Weighted clusters for the spin-1/2 Heisenberg model on a modulated simple cubic lattice, J = (1, 0.4)

Spins 1/2 sit on an infinite simple cubic lattice with a periodic pattern of couplings. Its 3D cell has two sites (A1, A2), and A2(1,0,0) is A2 shifted by (1,0,0) cells. Each cell's six bonds form two symmetry classes:
class 1, J₁ = 1: A1–A2, A1–A2(1,0,0), A1–A2(1,−1,0) (making sheets)
class 2, J₂ = 0.4: A1–A2(0,0,−1), A1–A2(0,−1,−1), A1–A2(1,−1,−1) (making sheets)
H = Σ J Sᵢ·Sⱼ counts each bond once, with ħ = 1. Bound the ground-state energy per site, e.

Bounds are rounded outwards (lower ones down, upper ones up). Gaps and percentages come from the printed numbers.

Let c₁, c₂ be the means of ⟨S·S⟩ over each class. Then e = 1.5 c₁ + 0.6 c₂. Adding angular momenta shows 3c₁ + c₂ ≥ −3/2 on a four-arm star (A1, A2, A2(1,0,0), A2(0,0,−1), A2(1,−1,0)) and 3c₁ + 3c₂ ≥ −2 on a six-arm star (A1, A2, A2(1,0,0), A2(0,0,−1), A2(1,−1,0), A2(0,−1,−1), A2(1,−1,−1)). Multiplying by 0.45 and 0.05 and summing gives e ≥ −0.7750.

Any state bounds e from above. These repeat a unit along the given cell vectors, perhaps with commuting or disjoint gates on top, so that interval arithmetic can evaluate them on the infinite lattice.
optimized unit | repeated by | e ≤
two unentangled spins | (1,0,0) (0,1,0) (0,0,1) | −0.525 + 10⁻⁶
two spins with 6 commuting gates exp(−iθSᶻSᶻ), one a bond, in local axes | (1,0,0) (0,1,0) (0,0,1) | −0.6415
one 14-site cluster | (2,−1,0) (1,0,2) (0,2,1) | −0.6107
one 14-site cluster joined by three 4-site gates | (2,0,1) (1,−2,−1) (0,1,−1) | −0.6385

For Anderson's cluster bound, spread one cell's total couplings, 3 for c₁ and 1.2 for c₂, over the matching terms in a cluster, to make an operator W. Averaged over its symmetry copies, ⟨W⟩ = 2e in the ground state, so e ≥ λ/2 for its lowest eigenvalue λ. The weights can be tuned, and other terms added with weights that cancel over equivalent places, since neither changes that average. These are six of 50 clusters tried with tuned weights, each the best trade-off of bound and simplicity in its size range, except III, picked as a weaker contrast:
I, a class-1 bond with three of its ten neighbours: A1, A2, A1(−1,1,1), A1(−1,0,0), A1(−1,1,0)
II, A1 with its six neighbours: A1, A2(0,0,−1), A2(0,−1,−1), A2(1,−1,−1), A2, A2(1,0,0), A2(1,−1,0)
III, a class-2 hexagon with two of its 20 neighbours: A1, A2(0,0,−1), A1(0,1,0), A2(1,0,−1), A1(1,0,0), A2(1,−1,−1), A1(0,0,−1), A2(1,0,0)
IV, A1 with its six neighbours and four further sites: A1, A2, A2(0,0,−1), A2(0,−1,−1), A2(1,−1,−1), A2(1,0,0), A2(1,−1,0), A1(−1,0,0), A1(−1,1,0), A1(0,0,1), A1(0,1,1)
V, A1 with its six neighbours and six further sites: A1, A2(0,0,−1), A2(0,−1,−1), A2(1,−1,−1), A2, A2(1,0,0), A2(1,−1,0), A1(1,0,0), A1(−1,0,0), A1(0,1,0), A1(0,−1,0), A1(1,−1,0), A1(−1,1,0)
VI, a class-1 bond with eight of its ten neighbours and six further sites: A1, A2, A1(−1,0,0), A2(1,0,0), A1(−1,1,0), A2(1,−1,0), A1(1,0,1), A2(−1,0,−1), A1(0,0,1), A2(0,0,−1), A1(0,1,1), A2(0,−1,−1), A1(0,1,0), A1(0,−1,0), A2(0,1,0), A2(0,−1,0)

The table has certified lower bounds on e, with the number of free weights in brackets. The gap is from a row's best bound to the best trial state's energy, relative to that energy's magnitude, 0.6415.
cluster | sites | bonds by class | equal weights | tuned weights | added pair terms | added four-site terms | gap | seconds
I | 5 | 3+1 | −0.7898 | −0.7898 (1) | −0.7898 (2) | −0.7898 (3) | 23% | <0.1
II | 7 | 3+3 | −0.7363 | none free | −0.7363 (1) | none free | 15% | <0.1
III | 8 | 6+6 | −0.8490 | none free | none free | none free | 32% | <0.1
IV | 11 | 5+9 | −0.7914 | −0.7291 (6) | −0.7240 (20) | not run | 13% | 1
V | 13 | 9+9 | −0.8130 | −0.7199 (2) | −0.7133 (6) | −0.7124 (38) | 11% | 5
VI | 16 | 11+16 | −0.7748 | −0.7310 (6) | −0.7126 (21) | not run | 11% | 21
On V, tuned weights close 54% of the gap from −0.8130, added pair terms 3.8% and added four-site terms 0.52%. The 7 sites of II beat the 8 of III by 0.1127.

Number the sites of V from 1 to 13. Each row's terms share its weight evenly.
for | terms | equal weight | mean in a ground state of that W | tuned weight
c₁ | 1–5, 1–6, 1–7 | 1 | −0.297 | 2.4
c₁ | 5–9, 5–13, 6–8, 6–10, 7–11, 7–12 | 2 | −0.444 | 0.6
c₂ | 1–2, 1–3, 1–4 | 0.4 | −0.295 | 1.3
c₂ | 2–10, 2–13, 3–9, 3–11, 4–8, 4–12 | 0.8 | −0.404 | −0.1
Equal weights let c₁ be −0.444 on 5–9 but −0.297 on the equivalent 1–5. Tuning gives these two terms the weights 0.10 and 0.80, and both means become −0.368 in a mixture of the tuned W's lowest states. For total Sᶻ = 1/2, 3/2, 5/2, 7/2, 9/2, W's lowest levels are −1.4400, −1.4231, −1.3923, −1.3411, −1.2599, and no other sector goes below the least of them. With these rounded weights, interval Cholesky factorization proves W ≥ −1.4400, so e ≥ −0.7200. The table's −0.7199 comes from a separate certificate, with the weights tuned to seven decimals.

That optimum still tells apart operators that the lattice makes equivalent. Added terms equalize the set below.
added terms | mean beforehand | weight
S·S on 1–8, 1–9, 1–10, 1–11, 1–12, 1–13 | 0.228 | −1.89
S·S on 2–3, 2–4, 3–4 | 0.244 | 0.35
S·S on 5–6, 5–7, 6–7 | 0.233 | 1.07
S·S on 8–10, 9–13, 11–12 | 0.247 | 0.44
S·S on 8–12, 9–11, 10–13 | 0.241 | 0.03
The four earlier weights are now 2.8, 0.2, 1.21, −0.01. With this rounding, W ≥ −1.4270, so e ≥ −0.7135, a gain of 0.0065. The table's −0.7133 comes from a separate certificate, with the weights tuned to seven decimals.

The best lower bound is the table's entry for V with added four-site terms, whose certificate isn't printed. So −0.7124 ≤ e ≤ −0.6415, which is 0.1165 to 0.1874 below the unentangled state's −0.525. Quantum Monte Carlo on 1024 sites at temperature 1/40 gives an uncertified −0.6550 ± 0.0002, 81% of the way from the lower bound to the upper.
uncertified mean | optimum of cluster V | best trial state | difference × coefficient in e
c₁ | −0.3653 | −0.3328 | 0.0488
c₂ | −0.2741 | −0.2373 | 0.0221
The last column adds up to 0.0709, which is cluster V's gap.

Retuning cluster V, without added terms, at other values of J₂ gives these bounds, beside its uncertified means:
J₂ | e ≥ | c₁ | c₂
−0.2 | −0.6209 | −0.38 | 0.19
0 | −0.5810 | −0.39 | 0.00
0.2 | −0.6413 | −0.38 | −0.24
0.6 | −0.8074 | −0.36 | −0.30
0.8 | −0.9010 | −0.34 | −0.32
1.2 | −1.1005 | −0.32 | −0.34
Used as a trial state at another J₂, the original ground state has energy e + (1.5 c₂)(J₂ − 0.4), which can't be below that row's bound. Since e ≤ −0.6415, J₂ = 1.2 gives c₂ ≥ (−1.1005 + 0.6415)/1.2 ≥ −0.383 and J₂ = 0 gives c₂ ≤ (−0.5810 + 0.6415)/(−0.6) ≤ −0.100.